Two-electron density-matrix bounds for NaNH₂, (6e, 8o)

The model geometry is Cs, with these bond lengths in Å: Na–N 2.08; each N–H 1.02. Angles: H1–N–H2 103°, H1–N–Na 124°. H is the Coulomb Hamiltonian of 6 electrons in the 8 natural orbitals of a ¹A′ CASSCF/cc-pVDZ solution, with 7 inner orbitals (6 a′, 1 a″) kept full. This finite model is defined by its integrals in double precision, and its lower bounds say nothing about the continuum.

Orbitals (Cs labels; main atomic weights; outer means beyond the valence shells):
1 (a′): σ(N–H); N 2p 70%, H 1s 24%
2 (a″): σ(N–H); N 2p 58%, H 1s 42%
3 (a′): on N; N 2p 71%, N 2s 15%
4 (a′): partly outer
5 (a″): σ*(N–H); H 1s 56%, N 2p 40%
6 (a′): σ*(Na–N, N–H); H 1s 36%, N 2p 23%, non-valence 22%
7 (a″), 8 (a′): outer

The determinant Φ with occupations |22200000⟩ lies at −217.4358 hartree. E is H's lowest singlet eigenvalue, in millihartree (mEh) from there, and −E will be called the correlation energy. How closely does each positivity condition bound E, and what does it forbid?

Energy bounds are rounded outwards (lower ones down, upper ones up). The gaps and percentages that follow come from the printed numbers, and are rounded down where marked ≥.

⟨H⟩ is linear in the one- and two-electron density matrices (the moments), so its minimum under conditions that every state obeys is a lower bound, here certified in interval arithmetic. The minimizing moments are called the optimum. With annihilators a, occupations n = a†a and their total N, ⟨B†B⟩ ≥ 0 for any linear combination B of monomials aa (D), a†a† (Q) or a†a (G). For aaa (T1) or a†aa (T2), the three-electron terms cancel in ⟨B†B + BB†⟩ ≥ 0. The moments are spin-invariant, and obey the sum rules ⟨X(N − 6)⟩ = ⟨XS_z⟩ = 0 for X = 1 or a†a. So the 6 electrons form 6 singlet and 9 triplet pairs, and the 10 holes 15 and 30. The 583 distinct moments fill blocks of these sizes.
operators | A′ | A″
D, Q, spin 0 | 21 | 15
D, Q, spin 1 | 13 | 15
G, spin 0 | 34 | 30
G, spin 1 | 34 | 30
T1, spin 1/2 | 85 | 83
T1, spin 3/2 | 25 | 31
T2, spin 1/2 | 260 | 252
T2, spin 3/2 | 110 | 114

H couples Φ by V = 117 mEh to a function with occupations |22020000⟩ that lies Δ = 1344 above it, so those two alone reach about Δ/2 − √(V² + Δ²/4) = −10. Full CI (606 ¹A′ functions) gives a state Ψ with the leading weights |22200000⟩ 0.956, |22020000⟩ 0.0050, |20202000⟩ 0.0042, |11201100⟩ 0.0041, |21111000⟩ 0.0029, |12110100⟩ 0.0029 and occupations 1.972, 1.971, 1.968, 0.030, 0.025, 0.024, 0.006, 0.005. Ψ proves E ≤ −97.426 and is numerically exact, so a lower bound's gap to that is its own slack. Among cheaper upper bounds, CISD (73 functions) gives −93.7, CISDT (239 functions) gives −94.0 and CISDTQ (464 functions) gives −97.383.

In the ladder, Pauli caps each spin orbital at one electron. An eigenvalue is the least value of a condition's mean square over B with coefficients of norm 1, and the last column has those below −10⁻⁵ of the next two conditions, at each optimum.
conditions | E ≥ | gap | gap over −E | seconds | eigenvalues
D | −1191 | 1093.574 | 1122% | 0.2 | Q −1.8, G −5.6
D+Pauli | −945 | 847.574 | 870% | 0.2 | Q −1.0, G −2.3
DQ | −529 | 431.574 | 443% | 0.2 | G −0.89, T1 −0.19
DG | −109.30 | 11.874 | 12% | 0.4 | Q −0.021, T1 −0.020
DQG | −106.37 | 8.944 | 9.2% | 0.5 | T1 −0.0043, T2 −0.0064
DQG+T1 | −101.66 | 4.234 | 4.3% | 0.9 | T2 −0.0023
DQG+T2 | −97.736 | 0.310 | 0.32% | 5.6 | –
DQG+T1+T2 | −97.736 | 0.310 | 0.32% | 6.9 | –

D alone lets orbital 2 [σ(N–H)] hold 2.81 electrons, and Pauli closes 22% of the D gap.

The D+Pauli optimum violates Q, for example on orbitals 1, 2 [σ(N–H)]. Take B₁ = a†₁↑a†₁↓ and B₂ = a†₂↑a†₂↓.
rounded mean of | Ψ | D+Pauli
B₁†B₁ = (1−n₁↑)(1−n₁↓) = 1 − n₁↑ − n₁↓ + n₁↑n₁↓ | 0.006 | 0.618
B₂†B₂ = (1−n₂↑)(1−n₂↓) = 1 − n₂↑ − n₂↓ + n₂↑n₂↓ | 0.007 | 0.063
B₁†B₂ = a₁↓a₁↑a†₂↑a†₂↓ = a†₂↑a†₂↓a₁↓a₁↑ | 0.004 | −1.263
In the last column the cross term's size exceeds the Cauchy–Schwarz limit √(0.618×0.063) = 0.197. For B = B₁ + B₂, ⟨B†B⟩ = 0.618 + 0.063 − 2×1.263 = −1.845, against 0.021 in Ψ. In all, Q closes 49% of the D+Pauli gap. Imposing this 2×2 block alone gives E ≥ −871, or 18% of the gain from Q. All of Q on these 2 orbitals gives E ≥ −796, or 36% of that gain.

The DQ optimum violates G, for example on orbitals 1 [σ(N–H)], 3 [on N], 4 [partly outer] and 6 [σ*(Na–N, N–H)]. Take B₁ = a†₆↑a₁↑, B₂ = a†₆↓a₁↓, B₃ = a†₃↑a₄↑ and B₄ = a†₃↓a₄↓.
rounded mean of | Ψ | DQ
B₁†B₁ = n₁↑(1−n₆↑) = n₁↑ − n₁↑n₆↑ | 0.981 | 0.915
B₂†B₂ = n₁↓(1−n₆↓) = n₁↓ − n₁↓n₆↓ | 0.981 | 0.915
B₃†B₃ = (1−n₃↑)n₄↑ = n₄↑ − n₃↑n₄↑ | 0.011 | 0.084
B₄†B₄ = (1−n₃↓)n₄↓ = n₄↓ − n₃↓n₄↓ | 0.011 | 0.084
B₁†B₂ = a†₁↑a₆↑a†₆↓a₁↓ = −a†₁↑a†₆↓a₆↑a₁↓ | 0.003 | 0.000
B₁†B₃ = a†₁↑a₆↑a†₃↑a₄↑ = −a†₁↑a†₃↑a₆↑a₄↑ | −0.030 | −0.274
B₁†B₄ = a†₁↑a₆↑a†₃↓a₄↓ = −a†₁↑a†₃↓a₆↑a₄↓ | −0.025 | −0.197
B₂†B₃ = a†₁↓a₆↓a†₃↑a₄↑ = −a†₁↓a†₃↑a₆↓a₄↑ | −0.025 | −0.197
B₂†B₄ = a†₁↓a₆↓a†₃↓a₄↓ = −a†₁↓a†₃↓a₆↓a₄↓ | −0.030 | −0.274
B₃†B₄ = a†₄↑a₃↑a†₃↓a₄↓ = −a†₃↓a†₄↑a₄↓a₃↑ | 0.003 | 0.000
For B = B₁ + B₂ + 2B₃ + 2B₄, the last column gives ⟨B†B⟩ = 0.915 + 0.915 + 4×0.084 + 4×0.084 + 2×0.000 − 4×0.274 − 4×0.197 − 4×0.197 − 4×0.274 + 8×0.000 = −1.266, against 1.640 in Ψ. In all, G closes 98% of the DQ gap. Imposing this 4×4 block alone gives E ≥ −502, or 6.4% of the gain from G. All of G on these 4 orbitals gives E ≥ −398, or 31% of that gain.

The DG optimum violates Q, for example on orbitals 2 [σ(N–H)], 3 [on N] and 5 [σ*(N–H)]. Take B₁ = a†₅↑a†₅↓, B₂ = a†₃↑a†₃↓ and B₃ = a†₂↑a†₂↓.
rounded mean of | Ψ | DG
B₁†B₁ = (1−n₅↑)(1−n₅↓) = 1 − n₅↑ − n₅↓ + n₅↑n₅↓ | 0.9810 | 0.9822
B₂†B₂ = (1−n₃↑)(1−n₃↓) = 1 − n₃↑ − n₃↓ + n₃↑n₃↓ | 0.0089 | 0.0110
B₃†B₃ = (1−n₂↑)(1−n₂↓) = 1 − n₂↑ − n₂↓ + n₂↑n₂↓ | 0.0068 | 0.0061
B₁†B₂ = a₅↓a₅↑a†₃↑a†₃↓ = a†₃↑a†₃↓a₅↓a₅↑ | −0.0234 | −0.0485
B₁†B₃ = a₅↓a₅↑a†₂↑a†₂↓ = a†₂↑a†₂↓a₅↓a₅↑ | −0.0661 | −0.0767
B₂†B₃ = a₃↓a₃↑a†₂↑a†₂↓ = a†₂↑a†₂↓a₃↓a₃↑ | 0.0026 | −0.0024
For B = B₁ + 4B₂ + 7B₃, the last column gives ⟨B†B⟩ = 0.9822 + 16×0.0110 + 49×0.0061 − 8×0.0485 − 14×0.0767 − 56×0.0024 = −0.1391, against 0.4896 in Ψ. In all, Q closes 25% of the DG gap. Imposing this 3×3 block alone gives E ≥ −109.18, or 4.1% of the gain from Q. All of Q on these 3 orbitals gives E ≥ −109.18, or 4.1% of that gain.

The DQG optimum violates T1, for example on orbitals 2 [σ(N–H)], 5 [σ*(N–H)] and 7, 8 [outer]. Take B₁ = a₇↓a₇↑a₅↑, B₂ = a₈↓a₈↑a₅↑ and B₃ = a₅↑a₂↓a₂↑ (braces are anticommutators).
rounded mean of | Ψ | DQG
{B₁†, B₁} = n₅↑n₇↑n₇↓ + (1−n₅↑)(1−n₇↑)(1−n₇↓) = 1 − n₅↑ − n₇↑ − n₇↓ + n₅↑n₇↑ + n₅↑n₇↓ + n₇↑n₇↓ | 0.9833 | 0.9837
{B₂†, B₂} = n₅↑n₈↑n₈↓ + (1−n₅↑)(1−n₈↑)(1−n₈↓) | 0.9841 | 0.9836
{B₃†, B₃} = n₂↑n₂↓n₅↑ + (1−n₂↑)(1−n₂↓)(1−n₅↑) | 0.0035 | 0.0017
{B₁†, B₂} = [n₅↑ + (1−n₅↑)]a†₇↑a†₇↓a₈↓a₈↑ = a†₇↑a†₇↓a₈↓a₈↑ | 0.0012 | 0.0024
{B₁†, B₃} = [n₅↑ + (1−n₅↑)]a†₇↑a†₇↓a₂↓a₂↑ = a†₇↑a†₇↓a₂↓a₂↑ | −0.0274 | −0.0364
{B₂†, B₃} = [n₅↑ + (1−n₅↑)]a†₈↑a†₈↓a₂↓a₂↑ = a†₈↑a†₈↓a₂↓a₂↑ | −0.0257 | −0.0336
For B = B₁ + B₂ + 21B₃, the last column gives ⟨B†B + BB†⟩ = 0.9837 + 0.9836 + 441×0.0017 + 2×0.0024 − 42×0.0364 − 42×0.0336 = −0.2182, against 1.2831 in Ψ. In all, T1 closes 53% of the DQG gap. Imposing this 3×3 block alone gives E ≥ −106.35, or 0.4% of the gain from T1. All of T1 on these 4 orbitals gives E ≥ −106.31, or 1.3% of that gain.

The DQG optimum violates T2, for example on orbitals 1 [σ(N–H)], 3 [on N], 4 [partly outer] and 6 [σ*(Na–N, N–H)]. Take B₁ = a†₆↓a₄↑a₁↑, B₂ = a†₄↓a₄↑a₁↑ and B₃ = a†₆↓a₄↑a₃↑.
rounded mean of | Ψ | DQG
{B₁†, B₁} = n₁↑n₄↑(1−n₆↓) + (1−n₁↑)(1−n₄↑)n₆↓ = n₆↓ + n₁↑n₄↑ − n₁↑n₆↓ − n₄↑n₆↓ | 0.0116 | 0.0120
{B₂†, B₂} = n₁↑n₄↑(1−n₄↓) + (1−n₁↑)(1−n₄↑)n₄↓ | 0.0053 | 0.0062
{B₃†, B₃} = n₃↑n₄↑(1−n₆↓) + (1−n₃↑)(1−n₄↑)n₆↓ | 0.0048 | 0.0043
{B₁†, B₂} = −[n₁↑n₄↑ − (1−n₁↑)(1−n₄↑)]a†₄↓a₆↓ = (1 − n₁↑ − n₄↑)a†₄↓a₆↓ | −0.0023 | −0.0036
{B₁†, B₃} = [n₄↑(1−n₆↓) − (1−n₄↑)n₆↓]a†₁↑a₃↑ = (n₄↑ − n₆↓)a†₁↑a₃↑ | 0.0066 | 0.0071
{B₂†, B₃} = −[n₄↑ + (1−n₄↑)]a†₁↑a†₆↓a₄↓a₃↑ = −a†₁↑a†₆↓a₄↓a₃↑ | −0.0004 | 0.0005
For B = 2B₁ + B₂ − 3B₃, the last column gives ⟨B†B + BB†⟩ = 4×0.0120 + 0.0062 + 9×0.0043 − 4×0.0036 − 12×0.0071 − 6×0.0005 = −0.0097, against 0.0089 in Ψ. In all, T2 closes 97% of the DQG gap. Imposing this 3×3 block alone gives E ≥ −106.35, or 0.2% of the gain from T2. All of T2 on these 4 orbitals gives E ≥ −106.14, or 2.7% of that gain.

The DQG+T1 optimum violates T2, for example on orbitals 2 [σ(N–H)] and 7, 8 [outer]. Take B₁ = a†₈↓a₇↑a₂↑ and B₂ = a†₇↓a₈↑a₂↑.
rounded mean of | Ψ | DQG+T1
{B₁†, B₁} = n₂↑n₇↑(1−n₈↓) + (1−n₂↑)(1−n₇↑)n₈↓ = n₈↓ + n₂↑n₇↑ − n₂↑n₈↓ − n₇↑n₈↓ | 0.00179 | 0.00214
{B₂†, B₂} = n₂↑(1−n₇↓)n₈↑ + (1−n₂↑)n₇↓(1−n₈↑) | 0.00152 | 0.00157
{B₁†, B₂} = −[n₂↑ + (1−n₂↑)]a†₇↑a†₇↓a₈↓a₈↑ = −a†₇↑a†₇↓a₈↓a₈↑ | −0.00123 | −0.00212
In the last column the cross term's size exceeds the Cauchy–Schwarz limit √(0.00214×0.00157) = 0.00183. For B = B₁ + B₂, ⟨B†B + BB†⟩ = 0.00214 + 0.00157 − 2×0.00212 = −0.00053, against 0.00085 in Ψ. In all, T2 closes 93% of the DQG+T1 gap. Imposing this 2×2 block alone gives E ≥ −101.62, or 1.0% of the gain from T2. All of T2 on these 3 orbitals gives E ≥ −101.60, or 1.5% of that gain.

The optima's moments, here and above, are uncertified. In this selection, n with no arrow counts both spins, and S is an orbital's spin.
rounded mean of | Ψ | DQG+T1+T2 | DQG+T1 | DQG | DQ
n₁ | 1.972 | 1.971 | 1.969 | 1.968 | 1.831
n₂ | 1.971 | 1.971 | 1.970 | 1.968 | 1.824
n₃ | 1.968 | 1.967 | 1.964 | 1.962 | 1.811
n₄ | 0.030 | 0.030 | 0.033 | 0.033 | 0.168
n₅ | 0.025 | 0.025 | 0.027 | 0.027 | 0.150
n₆ | 0.024 | 0.024 | 0.025 | 0.026 | 0.149
n₇ | 0.006 | 0.006 | 0.007 | 0.008 | 0.035
n₈ | 0.005 | 0.005 | 0.006 | 0.007 | 0.033
a†₄↑a†₄↓a₃↓a₃↑ | −0.071 | −0.071 | −0.075 | −0.079 | −0.182
a†₅↑a†₅↓a₂↓a₂↑ | −0.066 | −0.066 | −0.069 | −0.073 | −0.247
a†₆↑a†₆↓a₁↓a₁↑ | −0.048 | −0.049 | −0.052 | −0.057 | −0.176
S₂·S₅ | −0.006 | −0.006 | −0.006 | −0.005 | −0.002
S₃·S₄ | −0.005 | −0.005 | −0.004 | −0.004 | 0.000

So −97.736 ≤ E ≤ −97.426. CISD provably holds at least 93.7/106.37 ≥ 88.0% of the correlation energy by DQG, and 93.7/97.736 ≥ 95.8% by DQG+T1+T2.